Lower bounds from spin-reflection positivity for 1,2,4,5-tetramethylenebenzene in the Pariser–Parr–Pople model

The molecule is C₁₀H₁₀, with the SMILES [CH2]C1=CC(=C)C(=C)C=C1[CH2]. Its 10 carbons, numbered in that order, have one π orbital each, and the 10 bonds are 1–2–3–4–5, 6–7, 8–9–10, 2–9, 4–6 and 6–8. The Hamiltonian is H = −t Σ hᵢⱼ + U Σ nᵢ↑nᵢ↓ + Σ Vᵢⱼ(nᵢ − 1)(nⱼ − 1), where hᵢⱼ = Σσ (c†ᵢσ cⱼσ + h.c.) hops along a bond. Here t = 2.4 eV and U = 11.13 eV. The geometry is idealized as flat, with bonds of 1.4 Å, regular rings and radial bonds from the rings. The last sum has each pair of atoms once. At r Å apart, Vᵢⱼ is the Mataga–Nishimoto form U/(1 + Ur/14.4) rounded to 0.01 eV, which at the shortest distances gives 5.35 eV at 1.40 Å, 3.87 eV at 2.425 Å and 3.52 eV at 2.80 Å.

E(M) is the lowest energy of this finite lattice model with 10 π electrons and Sᶻ = M, that is, with total spin at least M. We certify these energies and the spin gap.

Bounds are rounded outwards (lower ones down, upper ones up), unless marked ≈. Differences and percentages come from the printed numbers, and errors marked < are rounded up.

Atoms 1, 3, 5, 6 and 9 form one sublattice, against five in the other, and we start from half the difference, M = 0. Exchange particles and holes for the down spins, with a sign on one sublattice. A state becomes a 252×252 matrix W, indexed by the occupations a of five up electrons and b of five down holes. H acts as L(W) = TW + WT + D∘W, where T is the spinless hopping, ∘ multiplies entries, and D(a, b) = ½Σᵢⱼ Vᵢⱼ(aᵢ − bᵢ)(aⱼ − bⱼ) with Vᵢᵢ = 11.13 eV. Moving one electron from atom 1 to 2 costs D = 11.13 − 5.35 = 5.78 eV. The matrix V has no eigenvalue below 4.49 eV, so the cross term −a·Vb is minus a Gram matrix.

Replacing a Hermitian W by |W| can't raise that term and changes no other, so some lowest state has W₀ ⪰ 0 (Lieb). If W ≻ 0 and L(W) ⪰ eW, then E(0) tr(W₀W) = tr(W₀L(W)) ≥ e tr(W₀W). This matrix form of Barta's bound needs only 252×252 factorizations for 63,504 amplitudes. The Hückel levels are ±5.527, ±3.883, ±3.127, ±1.483 and 0 (twice) eV. W = 1 has L(W) = 2T, so the lowest five give e ≈ 2×(−14.020) = −28.040 eV. The best determinant found gives −15.56558 eV and a converged Lanczos vector −17.10103 eV. Errors below are measured from the latter, as shares of the correlation energy between the two, 1.53545 eV.

The matrix exp(−βT) is a projected spin-density-wave state, and multiplying its entries by exp(−gD), a Jastrow factor, keeps it positive (β and g are in 1/eV). With tr W² = 1 and δ = 10⁻⁷ added to the diagonal, the largest e and the Rayleigh quotient bracket E(0) (a dash is below −100):

β | g = 0 | g = 0.02 | g = 0.05 | g = 0.07 | g = 0.1
0.15 | [−20.5, −13.0] | [−21.0, −12.3] | [−21.7, −11.0] | [−22.2, −10.2] | [−22.9, −8.9]
0.3 | [−66, −16.0] | [−25.1, −16.0] | [−18.9, −15.5] | [−19.4, −14.9] | [−20.2, −13.8]
0.4 | [–, −16.0] | [−52, −16.43] | [−18.7, −16.48] | [−18.4, −16.19] | [−19.3, −15.3]
0.7 | [–, −15.0] | [–, −15.9] | [−34, −16.73] | [−23.0, −16.90] | [−20.1, −16.68]
1.5 | [–, −13.8] | [–, −14.9] | [−59, −16.13] | [−44, −16.55] | [−35, −16.68]
3 | [–, −13.4] | [–, −14.6] | [−85, −15.8] | [−77, −16.36] | [−74, −16.57]

The best lower bound here, at β = 0.4 and g = 0.07, errs by 85%, and the best upper bound, at β = 0.7 and g = 0.07, by 13%. Lanczos vectors grown from W = 1 needn't be positive, so δ is tuned for their lower bounds.

steps | least eigenvalue of W | δ | E(0) ≥ | error | E(0) ≤ | error
4 | −0.03 | 0.1 | −21.00 | 254% | −15.007 | 136%
8 | −0.003 | 0.03 | −18.72 | 105% | −16.939 | 11%
12 | −0.002 | 0.03 | −18.86 | 115% | −17.076 | 1.6%
16 | −4×10⁻⁴ | 0.003 | −17.42 | 21% | −17.0993 | 0.11%
24 | 10⁻⁴ | 10⁻⁴ | −17.140 | 2.5% | −17.10102 | 0.00065%
32 | 10⁻⁴ | 10⁻⁵ | −17.1023 | 0.083% | −17.10103 | <0.0007%

After 72 Lanczos steps, W's eigenvalues begin 0.617, 0.591, 0.218, 0.195 and 0.155. With δ = 10⁻⁷ it proves −17.10104 ≤ E(0) ≤ −17.10103 eV, in 0.4 s. Other sectors go the same way.

M | size of W | free electrons | E(M) ≥ | E(M) ≤ | E(M) − E(M − 1)
0 | 252 | −28.040 | −17.1011 | −17.1010 | –
1 | 210 | −28.040 | −16.9225 | −16.9224 | [0.1785, 0.1787]
2 | 120 | −25.074 | −15.3211 | −15.3210 | [1.6013, 1.6015]
3 | 45 | −18.820 | −11.6001 | −11.6000 | [3.7209, 3.7211]
4 | 10 | −11.054 | −6.4253 | −6.4252 | [5.1747, 5.1749]
5 | 1 | 0.000 | 0.0000 | 0.0000 | [6.4252, 6.4253]

So the ground state is a singlet, and the lowest state of higher spin is 0.1785 to 0.1787 eV above it, against 0.000 eV for free electrons.